Weighted clusters for the transverse-field Ising antiferromagnet on the kagome lattice with fully connected hexagons, J = (1, 1, 0.4), h = 1.5

Spins 1/2 with Pauli matrices X, Y, Z sit on the infinite kagome lattice with fully connected hexagons. Its 2D cell has three sites (A1 to A3), and A2(0,−1) is A2 shifted by (0,−1) cells. Each cell's 15 bonds form three symmetry classes:
class 1, J₁ = 1: A1–A2, A1–A2(0,−1), A1–A3, A1–A3(1,−1), A2–A3, A2–A3(1,0) (making a connected net)
class 2, J₂ = 1: A1–A2(−1,0), A1–A2(1,−1), A1–A3(1,0), A1–A3(0,−1), A2–A3(0,1), A2–A3(1,−1) (second neighbours, making separate nets)
class 3, J₃ = 0.4: A1–A1(1,0), A2–A2(1,−1), A3–A3(0,1) (diameters of the hexagons, making chains)
H = Σ J ZᵢZⱼ − h Σ Xᵢ counts each bond once, with h = 1.5. Bound the ground-state energy per site, e.

Bounds are rounded outwards (lower ones down, upper ones up), and a tiny safety margin can shift even round values. Unless stated otherwise, gaps and percentages come from the printed numbers.

Let z₁, z₂, z₃ be the means of ⟨ZZ⟩ over each class and x that of ⟨X⟩ over the sites. Then e = 2z₁ + 2z₂ + 0.4 z₃ − 1.5 x. A site's X term anticommutes with its half of its bonds, of norm 4.4. Their squares add, so e ≥ −√(1.5² + 4.4²) ≥ −4.6487.

Any state bounds e from above. These repeat a unit along the given cell vectors, perhaps with commuting or disjoint gates on top, so that interval arithmetic can evaluate them on the infinite lattice.
optimized unit | repeated by | e ≤
three unentangled spins | (1,0) (0,1) | −1.8010
three spins with 15 commuting gates exp(−iθSᶻSᶻ), one a bond, in local axes | (1,0) (0,1) | −1.8810
one 15-site cluster | (2,−3) (1,1) | −1.8572
one 15-site cluster joined by three 4-site gates | (2,−3) (1,1) | −1.8859

For Anderson's cluster bound, spread one cell's total couplings, 6 for z₁, 6 for z₂, 1.2 for z₃ and −4.5 for x, over the matching terms in a cluster, to make an operator W. Averaged over its symmetry copies, ⟨W⟩ = 3e in the ground state, so e ≥ λ/3 for its lowest eigenvalue λ. The weights can be tuned, and other terms added with weights that cancel over equivalent places, since neither changes that average. These are six of 49 clusters tried with tuned weights, each the best trade-off of bound and simplicity in its size range, except IV, picked as a weaker contrast:
I, a 5-site simplex: A1, A3, A1(−1,0), A2(−1,0), A3(0,−1)
II, a 6-site simplex with one of its 24 neighbours: A1, A3, A1(−1,0), A2(−1,0), A2(0,−1), A3(0,−1), A2(−1,−1)
III, A1 with eight of its ten neighbours: A1, A2, A3, A2(0,−1), A3(1,−1), A2(−1,0), A3(1,0), A3(0,−1), A2(1,−1)
IV, a class-2 triangle with six of its 18 neighbours: A1, A2(−1,0), A3(0,−1), A3, A1(−1,0), A2(0,−1), A1(1,0), A3(0,−2), A2(−2,1)
V, A1 with its ten neighbours: A1, A1(1,0), A1(−1,0), A2, A3, A2(0,−1), A3(1,−1), A2(−1,0), A3(1,0), A3(0,−1), A2(1,−1)
VI, A1 with its ten neighbours and two further sites: A1, A1(1,0), A1(−1,0), A1(2,0), A1(−2,0), A2, A3, A2(0,−1), A3(1,−1), A2(−1,0), A3(1,0), A3(0,−1), A2(1,−1)

The table has certified lower bounds on e, with the number of free weights in brackets. The gap is from a row's best bound to the best trial state's energy, relative to that energy's magnitude, 1.8859.
cluster | sites | bonds by class | equal weights | tuned weights | added pair terms | added three-site terms | gap | seconds
I | 5 | 4+4+2 | −2.2698 | −2.0948 (5) | −2.0841 (11) | −2.0743 (34) | 10% | 0.1
II | 7 | 8+6+3 | −2.1366 | −2.0481 (10) | −2.0144 (24) | −2.0070 (83) | 6.4% | 0.7
III | 9 | 10+8+4 | −2.3252 | −2.0105 (6) | −1.9887 (17) | −1.9769 (58) | 4.8% | 3
IV | 9 | 6+6+6 | −2.3137 | −2.0543 (4) | −2.0192 (8) | −2.0185 (25) | 7.0% | 0.9
V | 11 | 14+12+6 | −2.0804 | −1.9898 (10) | −1.9655 (30) | −1.9580 (139) | 3.8% | 29
VI | 13 | 14+12+8 | −2.1979 | −1.9893 (12) | −1.9613 (43) | not run | 4.0% | 21
On V, tuned weights close 47% of the gap from −2.0804, added pair terms 12% and added three-site terms 3.9%. The 7 sites of II beat the 9 of IV by 0.0115.

Number the sites of V from 1 to 11. Each row's terms share its weight evenly.
for | terms | equal weight | mean in a ground state of that W | tuned weight
z₁ | 1–4, 1–5, 1–6, 1–7 | 12/7 | −0.078 | 3.68
z₁ | 2–9, 2–11, 3–8, 3–10 | 12/7 | −0.209 | 0.43
z₁ | 4–5, 6–7 | 6/7 | −0.633 | 0.39
z₁ | 4–9, 5–8, 6–10, 7–11 | 12/7 | −0.369 | 1.5
z₂ | 1–8, 1–9, 1–10, 1–11 | 2 | −0.259 | 3.53
z₂ | 2–4, 2–7, 3–5, 3–6 | 2 | −0.118 | 0.8
z₂ | 4–7, 5–6 | 1 | −0.590 | 0.83
z₂ | 8–10, 9–11 | 1 | −0.256 | 0.84
z₃ | 1–2, 1–3 | 0.4 | 0.142 | 0.29
z₃ | 4–11, 5–10, 6–8, 7–9 | 0.8 | 0.373 | 0.91
x | 1 | −9/22 | 0.770 | −2.5
x | 2, 3 | −9/11 | 0.888 | −0.05
x | 4, 5, 6, 7 | −18/11 | 0.613 | −1.26
x | 8, 9, 10, 11 | −18/11 | 0.784 | −0.69
Equal weights let z₁ be −0.633 on 4–5 but −0.078 on the equivalent 1–4. Tuning gives these two terms the weights 0.20 and 0.92, and both means become −0.223 in a mixture of the tuned W's lowest states. With these rounded weights, interval Cholesky factorization proves W ≥ −5.9694, so e ≥ −1.9898.

That optimum still tells apart operators that the lattice makes equivalent. Added terms equalize the sets (a), (b) and (c) in turn, each the best of up to four tried, using seven of the 20 further free weights.
set | added terms | mean just before its turn | weight
(a) | Y₁Y₈, Y₁Y₉, Y₁Y₁₀, Y₁Y₁₁ | 0.165 | −0.54
(a) | Y₂Y₄, Y₂Y₇, Y₃Y₅, Y₃Y₆ | 0.220 | 0.18
(a) | Y₄Y₇, Y₅Y₆ | 0.217 | 0.18
(a) | Y₈Y₁₀, Y₉Y₁₁ | 0.321 | 0.18
(b) | Y₁Y₄, Y₁Y₅, Y₁Y₆, Y₁Y₇ | 0.159 | 0.58
(b) | Y₂Y₉, Y₂Y₁₁, Y₃Y₈, Y₃Y₁₀ | 0.153 | −0.01
(b) | Y₄Y₅, Y₆Y₇ | 0.096 | −0.58
(b) | Y₄Y₉, Y₆Y₁₀, Y₅Y₈, Y₇Y₁₁ | 0.170 | 0.01
(c) | Z₂Z₅, Z₂Z₆, Z₃Z₄, Z₃Z₇ | −0.211 | −0.31
(c) | Z₄Z₁₀, Z₆Z₉, Z₇Z₈, Z₅Z₁₁ | −0.124 | 0.31
The 14 earlier weights are now 4.3, 0.52, −0.24, 1.42, 2.72, 1.1, 1.5, 0.68, 0.22, 0.98, −2.27, −0.1, −1.5, −0.63. With this rounding, W ≥ −5.9053, so e ≥ −1.9685, a gain of 0.0213. With unrounded weights, the three steps bring 49%, 28% and 23% of the gain. The table's −1.9655 comes from a separate certificate, with all 30 free weights tuned to seven decimals.

The best lower bound is the table's entry for V with added three-site terms, whose certificate isn't printed. So −1.9580 ≤ e ≤ −1.8859, which is 0.0849 to 0.1570 below the unentangled state's −1.8010.
uncertified mean | optimum of cluster V | best trial state | difference × coefficient in e
z₁ | −0.2238 | −0.2335 | −0.0194
z₂ | −0.2500 | −0.2370 | 0.0260
z₃ | 0.3341 | 0.3589 | 0.0099
x | 0.7627 | 0.7257 | 0.0555
The last column adds up to 0.0720, which differs from cluster V's gap of 0.0721 owing to rounding.

Retuning cluster V, without added terms, at other values of h gives these bounds, beside its uncertified means:
h | e ≥ | z₁ | z₂ | z₃ | x
0 | −1.2001 | −0.33 | −0.33 | 0.33 | 0.00
0.5 | −1.3410 | −0.32 | −0.32 | 0.46 | 0.48
1 | −1.6300 | −0.28 | −0.29 | 0.42 | 0.66
2 | −2.3978 | −0.18 | −0.21 | 0.20 | 0.85
2.5 | −2.8351 | −0.15 | −0.18 | 0.13 | 0.89
3.5 | −3.7557 | −0.11 | −0.13 | 0.06 | 0.94
Used as a trial state at another h, the original ground state has energy e + (−x)(h − 1.5), which can't be below that row's bound. Since e ≤ −1.8859, h = 3.5 gives x ≤ (−3.7557 + 1.8859)/(−2) ≤ 0.935 and h = 0.5 gives x ≥ (−1.3410 + 1.8859)/1 ≥ 0.544.